The three lowest [3,1]P° levels of four electrons on a many-valley donor of charge 10, by Lehmann's method

In an isotropic effective-mass model, four electrons with spin and valley labels are bound to a fixed charge Z = 10. In the continuum and in effective hartree, H = Σᵢ(pᵢ²/2 − 10/rᵢ) + Σᵢ<ⱼ 1/rᵢⱼ. The sector [3,1]P° has an orbital function of Young symmetry [3,1] (three electrons can share an orbital, but not four), L = 1 and odd parity, with multiplets at E₁ ≤ E₂ ≤ …. Enclose E₁, E₂ and E₃.

Bounds and ranges are rounded outwards (lower ends down, upper ends up), with c and η rounded up. Gaps and the last table's ranges come from the printed numbers.

For a large nuclear charge Z, first-order perturbation theory gives:
order as Z → ∞ | configuration | energy | at Z = 10
1 | 1s³2p | −(13/8)Z² + 2.5863Z | −136.64
2 | 1s³3p | −(14/9)Z² + 2.1969Z | −133.59
3 | 1s³4p | −(49/32)Z² + 2.0577Z | −132.55
4 | 1s³5p | −(38/25)Z² + 1.9925Z | −132.08

Lehmann's method needs a proved count of the [3,1]P° levels below some ρ. Bazley's inequality 1/r₁₂ ≥ P(P r₁₂ P)⁻¹P gives solvable Hamiltonians below H, where P projects on pairs from a set of hydrogenic and compact Slater-type orbitals. All omitted orbitals of each l are lowered to the first of them (marked ≥) and feel no repulsion, so the lowest state that uses one is infinitely degenerate, and caps every bound.
orbitals | states | cap (core + omitted orbitals) | E₁ ≥ | E₂ ≥ | E₃ ≥ | E₄ ≥
no repulsion | – | – | −162.5 | −155.556 | −153.125 | −152
1s, 2p–5p | 108 | [3]S + ≥6p at −137.584 | −142.900 | −139.117 | −137.816 | −137.584
1s, 2p–7p + 5 compact | 4424 | [3]S + ≥8p at −133.490 | −139.231 | −135.576 | −134.312 | −133.729
1s, 2p–7p + 9 compact | 13542 | [3]S + ≥8p at −133.239 | −138.882 | −135.293 | −134.047 | −133.472
1s, 2p–7p + 14 compact | 36918 | [3]S + ≥8p at −133.137 | −138.725 | −135.171 | −133.936 | −133.365

From above, 500 Gaussians exp(−Σ aᵢⱼ rᵢ·rⱼ) times one component of a vector u, with u linear in the rᵢ, projected on [3,1]P°, give E₁ ≤ −138.35366, E₂ ≤ −134.82857 and E₃ ≤ −133.6069. E₁ and E₂ are at least 3.1 apart; E₂ and E₃ are at least 0.89 apart; E₃ and E₄ are at least 0.24 apart. So exactly three levels lie below ρ = −133.365.

If (H − x)(H − ρ)/(H + c) is negative on a j-dimensional trial space, with H + c > 0, at least j levels lie between x and ρ. For normalized Ritz vectors ψᵢ with values Uᵢ, the inverse is needed only on Rᵢ = (H − Uᵢ)ψᵢ, and only from above (Goerisch). Split H into kinetic and potential energy, T + V. In this sector H ≥ −138.725, so a dilation gives 0.84T + V ≥ −138.725/0.84. Hence H + c ≥ 0.16(T + 40) for c = 171.6 ≥ 0.16 × 40 + 138.725/0.84. Heat kernels then give a matrix η ≥ ⟨Rᵢ,(T + 40)⁻¹Rⱼ⟩. As (ρ + c)/0.16 ≤ 239, level i loses about 239ηᵢᵢ/(ρ − Uᵢ) while that is well below the spacings. Otherwise a higher vector's loss can drag down the levels beneath it. The proved bounds solve the whole 3×3 problem, in ball arithmetic.
25 Gaussians (5.3 s):
  U₁ = −138.206, ‖R₁‖² = 2170, η₁₁ = 0.121, proved E₁ ≥ −165.3
  U₂ = −134.704, ‖R₂‖² = 2150, η₂₂ = 0.109, proved E₂ ≥ −147.5
  U₃ = −133.493, ‖R₃‖² = 2140, η₃₃ = 0.103, proved E₃ ≥ −143.06
70 Gaussians (18 s):
  U₁ = −138.341, ‖R₁‖² = 727, η₁₁ = 0.0123, proved E₁ ≥ −141.70
  U₂ = −134.816, ‖R₂‖² = 700, η₂₂ = 0.0107, proved E₂ ≥ −138.92
  U₃ = −133.595, ‖R₃‖² = 692, η₃₃ = 0.00981, proved E₃ ≥ −136.39
200 Gaussians (100 s):
  U₁ = −138.3529, ‖R₁‖² = 242, loss ≈ 239 × 7.77×10⁻⁴/4.99 = 0.037, proved E₁ ≥ −138.3904
  U₂ = −134.827, ‖R₂‖² = 245, loss ≈ 239 × 7.03×10⁻⁴/1.46 = 0.12, proved E₂ ≥ −134.953
  U₃ = −133.606, ‖R₃‖² = 236, loss ≈ 239 × 7.61×10⁻⁴/0.241 = 0.75, proved E₃ ≥ −134.335
500 Gaussians (600 s):
  U₁ = −138.35366, ‖R₁‖² = 73.3, loss ≈ 239 × 5.50×10⁻⁵/4.99 = 0.0026, proved E₁ ≥ −138.35631
  U₂ = −134.82857, ‖R₂‖² = 75.2, loss ≈ 239 × 4.47×10⁻⁵/1.46 = 0.0073, proved E₂ ≥ −134.83590
  U₃ = −133.6069, ‖R₃‖² = 76.0, loss ≈ 239 × 5.14×10⁻⁵/0.242 = 0.051, proved E₃ ≥ −133.6577

Lower bounds with 500 Gaussians, and gaps relative to binding energies of about 6.30, 2.78 and 1.55:
method | E₁ | E₂ | E₃
comparison Hamiltonian | −138.725 (5.9%) | −135.171 (12%) | −133.936 (21%)
Lehmann without the weight 1/(H + c) | −448 (4900%) | −186.3 (1900%) | −153.1 (1300%)
one vector, ρ = the next comparison level | −138.35760 (0.063%) | −134.8404 (0.43%) | −133.6577 (3.3%)
one vector, ρ = the bound just proved for the level above | −138.35726 (0.057%) | −134.83762 (0.33%) | −133.6577 (3.3%)
all three vectors together | −138.35631 (0.042%) | −134.83590 (0.26%) | −133.6577 (3.3%)
For E₁, moving ρ from −135.171 to −133.365 by including the higher vectors narrows the gap by a factor of 1.5.

The [3,1]P° continuum starts at the lowest [3]S level of three electrons, which a separate calculation puts in [−132.0533, −132.0532]. The best enclosures follow, with each binding energy also written as 24.5/ν². The last two columns are the trial states', and uncertified.
i | Eᵢ | Eᵢ − E₁ | binding | ν | ⟨Σrᵢ⟩ | repulsion
1 | [−138.35631, −138.35366] | 0 | [6.3003, 6.3032] | [1.97152, 1.97198] | 1.18 | 22.40
2 | [−134.83590, −134.82857] | [3.5177, 3.5278] | [2.7752, 2.7827] | [2.9672, 2.9713] | 2.24 | 19.48
3 | [−133.6577, −133.6069] | [4.695, 4.750] | [1.553, 1.605] | [3.907, 3.972] | 3.72 | 18.46